Temple and Schur bounds for Cr₃V₂ as a fan of 3 triangles

Sites 1, 4, 5 are Cr³⁺ (s = 3/2); sites 2, 3 are V⁴⁺ (s = 1/2). H = Σ J Sᵢ·Sⱼ over 7 bonds (model values, cm⁻¹):
J = 80 on 2–3
J = 10 on 1–2, 1–5, 2–5, 3–4, 3–5, 4–5
Bound E(S), the lowest energy of total spin S, and find the ground state's spin.

Bounds are rounded outwards (lower ones down, upper ones up), and the terms of Schur's sum are rounded up. Errors and differences come from the printed numbers.

With S(…) summing spins, H is H₀ = 80 S₂·S₃ + 10 S(1,2,3,4)·S₅ plus V = 10 S₁·S₂ + 10 S₃·S₄. If S(2,3), S(1,2,3) and S(1,2,3,4) have spins a, b and c, H₀ has Kambe's levels ε = 40 a(a+1) − 5 c(c+1) + 5 S(S+1) − 78.75. Piece by piece,
  10 S₁·S₂ ≥ −10×(1/2)×(3/2 + 1) = −12.5
  10 S₃·S₄ ≥ −10×(1/2)×(3/2 + 1) = −12.5
So V ≥ −12.5 − 12.5 = −25.

By Weyl, a sector's nth level is at least its nth ε − 25; ρ is this bound for n = 2. Its first Kambe state has ⟨H⟩ = η ≥ E, where each bond of V adds J × projection factors × the dot product of the groups it joins. V's squared elements w to other states follow from 6j symbols, and only nonzero ones are listed. Temple gives E ≥ η − Σw/(ρ − η) if η < ρ. The Schur complement gives E ≥ L if L < ρ and Σ w/(ε − 25 − L) ≤ η − L.

S = 3/2, 13 multiplets: (a, b, c) = (0, 3/2, 3) at ε = −120, (0, 3/2, 2) at −90, (0, 3/2, 1) at −70, (0, 3/2, 0) at −60, …
  η = −120 + 0 + 0 = −120, and ρ = −115.
  To (1, 3/2, 3) at −40: w = (5×10 − 3×10)²×3/80 = 15
  To (1, 5/2, 3) at −40: w = 10²×3/5 = 60
  Temple: E ≥ −120 − 75/5 ≥ −135.000.
  Schur: L = −121.332 works, as 15/56.332 + 60/56.332 ≤ 0.2663 + 1.0652 = 1.3315 ≤ 1.332.

S = 1/2, 8 multiplets: (a, b, c) = (0, 3/2, 2) at ε = −105, (0, 3/2, 1) at −85, (1, 1/2, 2) at −25, (1, 3/2, 2) at −25, …
  η = −105 + 0 + 0 = −105, and ρ = −110.
  To (1, 1/2, 2) at −25: w = 10²×3/8 = 37.5
  To (1, 3/2, 2) at −25: w = (5×10 + 10)²×3/80 = 135
  To (1, 5/2, 2) at −25: w = 10²×21/40 = 52.5
  Temple fails, as η ≥ ρ.
  Schur: L = −110.001 works, as 37.5/60.001 + 135/60.001 + 52.5/60.001 ≤ 0.625 + 2.25 + 0.875 = 3.75 ≤ 5.001. Only L < ρ stops L from rising, although V doesn't couple the first state to the second.

S = 5/2, 12 multiplets: (a, b, c) = (0, 3/2, 3) at ε = −95, (0, 3/2, 2) at −65, (1, 5/2, 4) at −55, (0, 3/2, 1) at −45, …
  η = −95 + 0 + 0 = −95, and ρ = −90.
  To (1, 3/2, 3) at −15: w = (5×10 − 3×10)²×3/80 = 15
  To (1, 5/2, 3) at −15: w = 10²×3/5 = 60
  Temple: E ≥ −95 − 75/5 ≥ −110.000.
  Schur: L = −96.332 works, as 15/56.332 + 60/56.332 ≤ 0.2663 + 1.0652 = 1.3315 ≤ 1.332.

Diagonalization certifies −120.82576 ≤ E(3/2) ≤ −120.82575. Errors from that upper end, relative to η − E ≈ −120 + 120.82575 = 0.82575, with Schur and Ritz keeping the lowest Kambe states exactly:
  Weyl: ≥ −145 (2928%)
  Temple: ≥ −135.000 (1717%)
  1 to 3 states: ≥ −121.332 (61%), ≤ −120 (100%)
  6 states: ≥ −120.82576 (<0.01%), ≤ −120.82575 (<0.01%)
Second-order perturbation theory, −120 − 15/80 − 60/80 ≈ −120.938, is too low by 14% of η − E.

For other spins Weyl gives E(7/2) ≥ −85 from (0, 3/2, 3), E(9/2) ≥ −40 from (0, 3/2, 3), E(11/2) ≥ 55 from (1, 5/2, 4). So S = 3/2 is lowest, by between −110.001 + 120.82575 = 10.82475 and −105 + 120.82576 = 15.82576 cm⁻¹.